Thermal correlation of the spin-½ XYZ model on the orthogonal-dimer chain at T = 20

The infinite orthogonal-dimer chain has sites A, B, C and D in each cell (x). With a bare letter meaning cell 0, the bonds of type 1 are the translates of A–B, A–C, B–D and C–D; those of type 2 are the translates of A–D(−1) and B–C. Each site has Pauli matrices X, Y, Z, and H is the sum of −XᵢXⱼ − 2 YᵢYⱼ − 3 ZᵢZⱼ over bonds of type 1 and −2 XᵢXⱼ − 4 YᵢYⱼ − 6 ZᵢZⱼ over bonds of type 2. Bound ⟨Z₁Z₂⟩, where spin 1 is on A and spin 2 is on D(−1), in any equilibrium state at temperature T = 20 that has all of H's symmetries.

Bounds are rounded outwards (lower ones down, upper ones up), unless marked "about". Gaps come from the printed numbers.

In equilibrium no local operator a can lower the free energy, which gives the energy–entropy balance ⟨a†[H,a]⟩/T ≥ ⟨a†a⟩ ln(⟨a†a⟩/⟨aa†⟩). The right side is convex, and so at least its tangent (1 + t)⟨a†a⟩ − c⟨aa†⟩ whenever c ≥ eᵗ.

Number the nearby sites 3 = B, 4 = C, 5 = B(−1), 6 = C(−1). Then [H, X₁] = 4iZ₁Y₃ − 6iY₁Z₃ + 4iZ₁Y₄ − 6iY₁Z₄ + 8iZ₁Y₂ − 12iY₁Z₂ and [H, Z₁] = 2iY₁X₃ − 4iX₁Y₃ + 2iY₁X₄ − 4iX₁Y₄ + 4iY₁X₂ − 8iX₁Y₂, and so on. Symmetry, with complex conjugation, reduces the averages needed below to m₁ = ⟨Z₁Z₂⟩, m₂ = ⟨X₁X₂⟩, m₃ = ⟨Y₁Y₂⟩, m₄ = ⟨Y₁Y₃⟩, m₅ = ⟨Z₁Z₃⟩, m₆ = ⟨Y₂Y₃⟩, m₇ = ⟨Z₂Z₃⟩, m₈ = ⟨X₁X₃⟩ and m₉ = ⟨X₂X₃⟩. Each inequality is scaled to whole numbers.

For a lower bound:
a = −iY₂ + X₁Z₂ + iY₁ − Z₁X₂ has ⟨a†a⟩ = 4 − 4m₁ − 4m₂ − 4m₃, ⟨aa†⟩ = 4 + 4m₁ + 4m₂ − 4m₃ and ⟨a†[H,a]⟩ = −64 + 64m₁ + 64m₂ + 64m₃ + 32m₄ + 48m₅ − 32m₆ − 48m₇ + 16m₈ − 16m₉, and with t = 1/8, c = 17/15 gives −95 + 367m₁ + 367m₂ + 95m₃ + 48m₄ + 72m₅ − 48m₆ − 72m₇ + 24m₈ − 24m₉ ≥ 0.
a = X₂ + X₁ + iY₁Z₂ + iZ₁Y₂ has ⟨a†a⟩ = 4 − 4m₁ + 4m₂ + 4m₃, ⟨aa†⟩ = 4 + 4m₁ + 4m₂ − 4m₃ and ⟨a†[H,a]⟩ = −16 + 16m₁ − 16m₂ − 16m₃ + 32m₄ + 48m₅ + 32m₆ − 48m₇ + 16m₈ + 16m₉, and with t = 1/2, c = 5/3 gives −1 + 101m₁ − m₂ − 101m₃ + 12m₄ + 18m₅ + 12m₆ − 18m₇ + 6m₈ + 6m₉ ≥ 0.
a = −iY₂ − X₁Z₂ − iY₁ − Z₁X₂ has ⟨a†a⟩ = 4 − 4m₁ + 4m₂ + 4m₃, ⟨aa†⟩ = 4 + 4m₁ − 4m₂ + 4m₃ and ⟨a†[H,a]⟩ = −32 + 32m₁ − 32m₂ − 32m₃ + 32m₄ + 48m₅ + 32m₆ − 48m₇ + 16m₈ + 16m₉, and with t = 1/2, c = 5/3 gives −7 + 107m₁ − 107m₂ − 7m₃ + 12m₄ + 18m₅ + 12m₆ − 18m₇ + 6m₈ + 6m₉ ≥ 0.
The positive operator (1 + Z₂Z₃)(1 − Z₁Z₃) gives 1 − m₁ − m₅ + m₇ ≥ 0.
The positive operator (1 − X₁X₃)(1 − Y₁Y₃) gives 1 − m₄ − m₅ − m₈ ≥ 0.
Added with weights 7, 5, 24, 670, 335, these make 167 + 4972m₁ − 4m₂ − 8m₃ + 349m₄ + 21m₅ + 12m₆ − 356m₇ + 7m₈ + 6m₉ ≥ 0. As no m exceeds 1 in size, m₁ ≥ −465/2486, about −0.187.

For an upper bound:
a = X₂ + X₁ − iY₁Z₂ − iZ₁Y₂ has ⟨a†a⟩ = 4 + 4m₁ + 4m₂ − 4m₃, ⟨aa†⟩ = 4 − 4m₁ + 4m₂ + 4m₃ and ⟨a†[H,a]⟩ = 16 + 16m₁ + 16m₂ − 16m₃ + 32m₄ + 48m₅ − 32m₆ + 48m₇ + 16m₈ + 16m₉, and with t = 1, c = 11/4 gives 19 − 91m₁ + 19m₂ + 91m₃ + 8m₄ + 12m₅ − 8m₆ + 12m₇ + 4m₈ + 4m₉ ≥ 0.
a = −iY₂ + X₁Z₂ − iY₁ + Z₁X₂ has ⟨a†a⟩ = 4 + 4m₁ − 4m₂ + 4m₃, ⟨aa†⟩ = 4 − 4m₁ + 4m₂ + 4m₃ and ⟨a†[H,a]⟩ = 32 + 32m₁ − 32m₂ + 32m₃ + 32m₄ + 48m₅ + 32m₆ + 48m₇ + 16m₈ − 16m₉, and with t = 1, c = 11/4 gives 23 − 87m₁ + 87m₂ + 23m₃ + 8m₄ + 12m₅ + 8m₆ + 12m₇ + 4m₈ − 4m₉ ≥ 0.
a = X₂ − X₁ + iY₁Z₂ − iZ₁Y₂ has ⟨a†a⟩ = 4 + 4m₁ − 4m₂ + 4m₃, ⟨aa†⟩ = 4 − 4m₁ − 4m₂ − 4m₃ and ⟨a†[H,a]⟩ = 80 + 80m₁ − 80m₂ + 80m₃ + 32m₄ + 48m₅ + 32m₆ + 48m₇ + 16m₈ − 16m₉, and with t = 2, c = 15/2 gives 55 − 95m₁ − 55m₂ − 95m₃ + 4m₄ + 6m₅ + 4m₆ + 6m₇ + 2m₈ − 2m₉ ≥ 0.
The positive operator (1 − Z₂Z₃)(1 − Z₁Z₃) gives 1 + m₁ − m₅ − m₇ ≥ 0.
The positive operator (1 − X₁X₃)(1 − Y₁Y₃) gives 1 − m₄ − m₅ − m₈ ≥ 0.
Added with weights 13, 6, 14, 202, 101, these make 1458 − 2833m₁ − m₂ − 9m₃ + 107m₄ + 9m₅ + 110m₇ + 3m₈ ≥ 0. As no m exceeds 1 in size, m₁ ≤ 1697/2833, about 0.599.

Imposing this for every a on k connected sites, at 12 equally spaced t up to ±1.1, with stationarity and positive density matrices on k + 1 sites, is a semidefinite program. Gaps are relative to a 14-site cluster's uncertified 0.27.
k | shapes of k sites | unknown averages | m₁ ≥ | m₁ ≤ | gap | time
1 | 2 | 9 | −1.000 | 1.000 | 741% | 0.1 s
2 | 3 | 15 | 0.085 | 0.448 | 134% | 0.3 s
3 | 3 | 102 | 0.152 | 0.374 | 82% | 2 s

At k = 3, the range is [−1.000, 1.000] without the balance inequalities, [0.131, 0.925] with only the negative t, [0.135, 0.375] with only the positive t, and [0.145, 0.379] with four t up to ±0.9. Leaving out stationarity gives [0.149, 0.375]. At other temperatures, with the t spaced to suit, it is [0.067, 0.079] at T = 80, [0.116, 0.168] at T = 40, [0.118, 0.718] at T = 10 and [0.013, 0.952] at T = 5.